Forces and potentials from energy bounds for ¹Ag, ³Bu and ¹Bu in He₂H₂⁴⁺ (trans chain, R = 1.5 bohr)

Two electrons move in the continuum around fixed nuclei: He(1), H(1), H(2) and He(2) form a chain with bonds R, bond angles of 120° and a dihedral angle of 180°, where R = 1.5. In atomic units Ĥ = h₁ + h₂ + 1/r₁₂, with h = −∇²/2 − 2/r_He(1) − 1/r_H(1) − 1/r_H(2) − 2/r_He(2). Energies omit the nuclear repulsion, 1/1.5 + 2·2/1.5 + 2·2/2.598 + 4/3.969 ≈ 5.881. The point group is C2h, with He(1) at (1.50, 1.30, 0), H(1) at (0.75, 0, 0), H(2) at (−0.75, 0, 0) and He(2) at (−1.50, −1.30, 0). In each of the sectors ¹Ag (totally symmetric), ³Bu (transforming like x) and ¹Bu, the levels are E₀ ≤ E₁ ≤ …, with each multiplet counted once. What does an enclosure of E₀ prove about the exact state?

Bounds are rounded outwards (lower ones and ρ down, upper ones up), and the factor 2λ + 2c − s is rounded up. Relative widths come from the printed numbers.

Certified lower bounds on the levels of h include −3.710 (1ag), −3.606 (1bu), −2.872 (2ag) and −2.254 (2bu). Their sums bound the levels of Ĥ, as the repulsion is positive. Bazley's projection, 1/r₁₂ ≥ (Q r₁₂ Q)⁻¹ with Q spanned by the pairs of 26 orbitals, restores part of it:

sector | some low configurations without repulsion | Bazley's E₀ ≥ | Bazley's E₁ ≥
¹Ag | (1ag)² −7.420, (1bu)² −7.212, 1ag 2ag −6.582 | −7.026 | −6.420
³Bu | 1ag 1bu −7.316, 1bu 2ag −6.478, 1ag 2bu −5.964 | −7.013 | −6.027
¹Bu | 1ag 1bu −7.316, 1bu 2ag −6.478, 1ag 2bu −5.964 | −6.445 | −5.841

A normalized ψ of K correlated Gaussians has λ = ⟨Ĥ⟩ and r = (Ĥ − λ)ψ. Even with half its kinetic energy, h is certified to stay above −6.9. So with T the electrons' kinetic energy and any s > 0, Ĥ + c ≥ (T + s)/2 for c = 13.8 + s/2. Given ρ ≤ E₁ and μ ≥ ⟨r|(Ĥ + c)⁻¹|r⟩, the weighted Temple inequality bounds λ − E₀ by ε = μ(ρ + c)/(ρ − λ). Where Bazley's bound on E₀ is closer, ε is the distance to that. The part χ of ψ orthogonal to the exact state lies above ρ and has ⟨χ|Ĥ − E₀|χ⟩ ≤ ε, so ‖χ‖² ≤ b = ε/(ρ − λ) and ⟨χ|T|χ⟩ ≤ τ = 2ε + (2λ + 2c − s)b. By hydrogen's inequality ⟨χ|1/r|χ⟩ ≤ ‖χ‖‖∇χ‖, its 1/r₁₂ is at most √(bτ), and its Σ1/r over both electrons twice that. For an operator A ≥ 0, √⟨A⟩ obeys the triangle inequality, so the exact mean lies between the two values (√⟨ψ|A|ψ⟩ ± √⟨χ|A|χ⟩)², once the larger is divided by 1 − b. Each step is rounded outwards, with μ covering the rounding of λ, and each ± has one more unit in its last digit for the rounding of the root before it.

¹Ag has ρ = −6.42, s = 2 and c = 14.8. Some smaller bases give:

K | λ | μ | ε | b | τ | √(T in ψ) ± √τ | exact T
32 | −7.0218 | 0.00176 | 0.0042 | 0.00698 | 0.104 | 1.900 ± 0.324 | [2.4, 5.0]
64 | −7.02241 | 0.000222 | 0.00309 | 0.00513 | 0.0758 | 1.900 ± 0.277 | [2.6, 4.8]
128 | −7.022494 | 2.54×10⁻⁵ | 0.000354 | 0.000588 | 0.00869 | 1.8998 ± 0.0934 | [3.26, 3.98]

At K = 256 (83 s), λ = −7.0225021 and μ = 3.16×10⁻⁶. Rounding up, ε = 0.0000440, b = 0.0000440/0.6025021 = 7.31×10⁻⁵, τ = 2·0.0000440 + 13.56·7.31×10⁻⁵ = 0.00108 and √(bτ) = 0.000281.

A | mean in ψ | its root ± √(bound in χ) | exact mean | relative width
T | 3.60908 | 1.8998 ± 0.0330 | [3.48, 3.74] | 7.2%
1/r₁₂ | 0.31277 | 0.5593 ± 0.0169 | [0.294, 0.333] | 12%
Σ1/r_He(1) | 2.09818 | 1.4485 ± 0.0239 | [2.02, 2.17] | 7.1%
Σ1/r_H(1) | 1.27582 | 1.1295 ± 0.0239 | [1.22, 1.34] | 9.4%

³Bu has ρ = −6.027, s = 2 and c = 14.8. Some smaller bases give:

K | λ | μ | ε | b | τ | √(T in ψ) ± √τ | exact T
32 | −7.00989 | 0.000971 | 0.00311 | 0.00317 | 0.0494 | 1.930 ± 0.224 | [2.9, 4.7]
64 | −7.01022 | 0.000116 | 0.00104 | 0.00106 | 0.0165 | 1.929 ± 0.130 | [3.2, 4.3]
128 | −7.0102652 | 1.11×10⁻⁵ | 0.0000991 | 0.000101 | 0.00157 | 1.9294 ± 0.0398 | [3.57, 3.88]

At K = 256 (84 s), λ = −7.0102687 and μ = 1.56×10⁻⁶. Rounding up, ε = 0.0000140, b = 0.0000140/0.9832687 = 1.43×10⁻⁵, τ = 2·0.0000140 + 13.58·1.43×10⁻⁵ = 0.000223 and √(bτ) = 5.65×10⁻⁵.

A | mean in ψ | its root ± √(bound in χ) | exact mean | relative width
T | 3.72276 | 1.9294 ± 0.0151 | [3.66, 3.79] | 3.5%
1/r₁₂ | 0.296323 | 0.54436 ± 0.00753 | [0.288, 0.305] | 5.7%
Σ1/r_He(1) | 2.13268 | 1.4604 ± 0.0108 | [2.101, 2.165] | 3.0%
Σ1/r_H(1) | 1.24931 | 1.1177 ± 0.0108 | [1.225, 1.274] | 3.9%

¹Bu has ρ = −5.841, s = 5 and c = 16.3. Some smaller bases give:

K | λ | μ | ε | b | τ | √(T in ψ) ± √τ | exact T
32 | −6.3980 | 0.00335 | 0.0470 | 0.0844 | 1.35 | 1.70 ± 1.18 | [0.2, 9.1]
64 | −6.39952 | 0.000512 | 0.00959 | 0.0172 | 0.274 | 1.698 ± 0.525 | [1.3, 5.1]
128 | −6.399747 | 5.33×10⁻⁵ | 0.000998 | 0.00179 | 0.0286 | 1.699 ± 0.171 | [2.3, 3.6]

At K = 256 (71 s), λ = −6.399767 and μ = 7.18×10⁻⁶. Rounding up, ε = 0.000135, b = 0.000135/0.558767 = 0.000242, τ = 2·0.000135 + 14.81·0.000242 = 0.00386 and √(bτ) = 0.000967.

A | mean in ψ | its root ± √(bound in χ) | exact mean | relative width
T | 2.88521 | 1.6986 ± 0.0623 | [2.67, 3.11] | 15%
1/r₁₂ | 0.73093 | 0.8549 ± 0.0312 | [0.67, 0.79] | 16%
Σ1/r_He(1) | 1.76107 | 1.3271 ± 0.0441 | [1.64, 1.89] | 14%
Σ1/r_H(1) | 1.48581 | 1.2189 ± 0.0441 | [1.38, 1.60] | 15%

The total energy E is E₀ ∈ [λ − ε, λ] plus the centres' own [5.8808, 5.8809]. The virial theorem gives the force on a uniform stretch, −R dE/dR = E + ⟨T⟩:

state | E | E + ⟨T⟩ | dE/dR | the frame tends to
¹Ag | [−1.1418, −1.1416] | [2.3382, 2.5984] | [−1.74, −1.55] | expand
³Bu | [−1.1295, −1.1293] | [2.5305, 2.6607] | [−1.774, −1.687] | expand
¹Bu | [−0.5192, −0.5188] | [2.1508, 2.5912] | [−1.73, −1.43] | expand

The exact means are ordered (with overlapping ones in braces) as follows.
T: ¹Bu < {¹Ag, ³Bu}
1/r₁₂: {³Bu, ¹Ag} < ¹Bu
Σ1/r_He(1): ¹Bu < {¹Ag, ³Bu}
Σ1/r_H(1): {¹Ag, ³Bu} < ¹Bu